Cluster expansion of a lattice gas on the ruby lattice: how to share the energy among clusters

The infinite ruby lattice has sites (−1,−1), (2,−1), (1,1), (3,1), (−1,2), (1,3), repeated with periods (5,0) and (0,5), with metric R² = x² + xy + y². Each site has an occupation n = 0 or 1, and H = Σ V nᵢnⱼ + Σ W nᵢnⱼnₖ − Σ μ nᵢ, counting each pair once, with couplings labelled by symmetry class. W acts on every image of the equilateral triangle (1,1), (3,1), (1,3) (1/3 per site).

class | R² | example | pairs per site
1 | 3 | (2,−1) to (1,1) | 1
2 | 4 | (1,1) to (3,1) | 1
4 | 9 | (−2,1) to (1,1) | 1

Bound the ground-state energy per site, E₀, for (V₁, V₂, V₄, W, μ) = (3, −1, 1, 1, 6), (5, −2, 3, −2, 11) and (10, −6, 1, 1, 14).

With spatial averages θ = ⟨n⟩, P = ⟨nᵢnⱼ⟩ and T = ⟨nᵢnⱼnₖ⟩, the energy per site is E = V₁P₁ + V₂P₂ + V₄P₄ + (1/3)WT − μθ. If a cluster's energy ε averages to E over its symmetry images, then E₀ ≥ min ε. Equal shares divide each coefficient by the number of such terms in the cluster. Optimized shares, from a linear program, move weight between terms that are congruent under the lattice's symmetries. Consistent marginals also allow differences of congruent products that are not in H, which average to zero too. Every bound is checked exactly on all states. The clusters need not be nested, and a site's letter also stands for its value.

sites | cluster | terms in θ, P₁, P₂, P₄, T | states up to symmetry
5 | a (2,−1), b (1,1), c (3,1), d (−1,2), e (1,3) | 5, 2, 3, 1, 1 | 20
7 | a (−4,1), b (−2,1), c (1,1), d (3,1), e (−1,2), f (−4,3), g (1,3) | 7, 2, 6, 1, 2 | 72
9 | a (2,−1), b (4,−1), c (1,1), d (3,1), e (−1,2), f (4,2), g (1,3), k (−1,4), l (2,4) | 9, 6, 6, 3, 1 | 104
12 | a (4,−3), b (2,−1), c (4,−1), d (1,1), e (3,1), f (−1,2), g (4,2), k (1,3), l (−3,4), m (−1,4), o (2,4), p (4,4) | 12, 6, 12, 3, 4 | 752

The 5-site cluster can be checked by hand. The table below lists its states up to symmetry, with their sums of the terms in θ, P₁, P₂, P₄, T, and their energies.
For (3, −1, 1, 1, 6), equal shares for (θ, P₁, P₂, P₄, T) are (−6/5, 3/2, −1/3, 1, 1/3), which gives ε₁ ≥ −64/15. Adding (6/5)(c + e) − (77/90)(a + d) − (31/45)b + (1/3)ce − (1/6)(bc + be), which averages to 0, gives ε₁′ ≥ −28/9.
For (5, −2, 3, −2, 11), equal shares are (−11/5, 5/2, −2/3, 3, −2/3), which gives ε₂ ≥ −139/15. Adding (227/90)(c + e) − (227/90)(a + d) + (1/45)ce − (1/90)(bc + be), which averages to 0, gives ε₂′ ≥ −58/9.
For (10, −6, 1, 1, 14), equal shares are (−14/5, 5, −2, 1, 1/3), which gives ε₃ ≥ −211/15. Adding (14/5)(c + e) − (109/45)(a + d) − (34/45)b + 2ce − (bc + be), which averages to 0, gives ε₃′ ≥ −85/9.

abcde | sums of its terms | 30ε₁ | 18ε₁′ | 30ε₂ | 90ε₂′ | 15ε₃ | 9ε₃′
00000 | 0, 0, 0, 0, 0 | 0 | 0 | 0 | 0 | 0 | 0
00001 | 1, 0, 0, 0, 0 | −36 | 0 | −66 | 29 | −42 | 0
00010 | 1, 0, 0, 0, 0 | −36 | −37 | −66 | −425 | −42 | −47
00011 | 2, 0, 0, 0, 0 | −72 | −37 | −132 | −396 | −84 | −47
00101 | 2, 0, 1, 0, 0 | −82 | 0 | −152 | 0 | −114 | 0
00110 | 2, 0, 0, 0, 0 | −72 | −37 | −132 | −396 | −84 | −47
00111 | 3, 0, 1, 0, 0 | −118 | −37 | −218 | −425 | −156 | −47
01000 | 1, 0, 0, 0, 0 | −36 | −34 | −66 | −198 | −42 | −32
01001 | 2, 0, 1, 0, 0 | −82 | −43 | −152 | −230 | −114 | −59
01010 | 2, 1, 0, 0, 0 | −27 | −44 | −57 | −398 | −9 | −34
01011 | 3, 1, 1, 0, 0 | −73 | −53 | −143 | −430 | −81 | −61
01101 | 3, 0, 3, 0, 1 | −128 | −46 | −278 | −380 | −211 | −83
01110 | 3, 1, 1, 0, 0 | −73 | −53 | −143 | −430 | −81 | −61
01111 | 4, 1, 3, 0, 1 | −119 | −56 | −269 | −580 | −178 | −85
10010 | 2, 0, 0, 1, 0 | −42 | −56 | −42 | −580 | −69 | −85
10011 | 3, 0, 0, 1, 0 | −78 | −56 | −108 | −551 | −111 | −85
10111 | 4, 0, 1, 1, 0 | −124 | −56 | −194 | −580 | −183 | −85
11010 | 3, 2, 0, 1, 0 | 12 | −36 | 42 | −328 | 39 | −27
11011 | 4, 2, 1, 1, 0 | −34 | −45 | −44 | −360 | −33 | −54
11111 | 5, 2, 3, 1, 1 | −80 | −48 | −170 | −510 | −130 | −78

For (3, −1, 1, 1, 6), take vacancies only at (−1,−3), (−3,−1), (−1,−1), (1,1), (3,1), (1,3), (4,4), (6,6), with periods (10,0), (0,10) (24-site cell). Its moments (θ, P₁, P₂, P₄, T) are (2/3, 1/3, 7/12, 1/3, 1/2), so E₀ ≤ −37/12. The table gives a lowest state of each cluster under equal shares, and its lower bounds. Gaps, in brackets, are relative to the ordering energy (a uniformly random configuration’s energy minus this one’s), −53/24 + 37/12 = 7/8. Consistent marginals gain nothing over optimized shares on these clusters.

sites | lowest state | equal | optimized
5 | 01101 | −64/15 (135%) | −28/9 (3.2%)
7 | 1111011 | −101/21 (197%) | −28/9 (3.2%)
9 | 110011011 | −7/2 (48%) | −37/12
12 | 111001101111 | −4 (105%) | −37/12

So E₀ = −37/12. On 5 sites equal shares pick 01101, which, averaged over the cluster's symmetries, gives ⟨a⟩ = 0 but ⟨c⟩ = 1, although these are congruent.

For (5, −2, 3, −2, 11), take vacancies only at (−1,−3), (−3,−1), (−1,−1), (1,1), (3,1), (1,3), with periods (10,0), (0,10) (24-site cell). Its moments are (3/4, 1/2, 3/4, 1/2, 3/4), so E₀ ≤ −25/4. Gaps, in brackets, are relative to the ordering energy, −49/12 + 25/4 = 13/6. Consistent marginals gain nothing over optimized shares on these clusters.

sites | lowest state | equal | optimized
5 | 01101 | −139/15 (139%) | −58/9 (9.0%)
7 | 1011011 | −200/21 (151%) | −58/9 (9.0%)
9 | 001111101 | −41/6 (27%) | −25/4
12 | 100111111011 | −29/4 (46%) | −25/4

So E₀ = −25/4.

For (10, −6, 1, 1, 14), take vacancies only at (2,−11), (4,−8), (2,−6), (4,−6), (6,−4), (8,−4), (−6,−3), (−1,−3), (6,−2), (11,−2), (−8,−1), (−6,−1), (−3,−1), (−1,−1), (1,1), (3,1), (−11,2), (−6,2), (9,2), (1,3), (−11,4), (−8,4), (−6,4), (7,4), (9,4), (−4,6), (−2,6), (1,6), (3,6), (−4,8), (1,8), (−4,11), (−2,11), (1,11), (3,11), (1,13), with periods (15,−15), (5,20) (90-site cell). Its moments are (3/5, 1/5, 3/5, 19/45, 3/5), so E₀ ≤ −422/45. Gaps, in brackets, are relative to the ordering energy, −137/24 + 422/45 = 1321/360. Consistent marginals gain nothing over optimized shares on these clusters.

sites | lowest state | equal | optimized
5 | 01101 | −211/15 (128%) | −85/9 (1.8%)
7 | 1111011 | −50/3 (199%) | −85/9 (1.8%)
9 | 110011011 | −34/3 (53%) | −47/5 (0.61%)
12 | 111001101111 | −55/4 (119%) | −47/5 (0.61%)

So −47/5 ≤ E₀ ≤ −422/45.

The linear programs for the two largest clusters took 0.05 s on 9 sites and 0.2 s on 12 sites.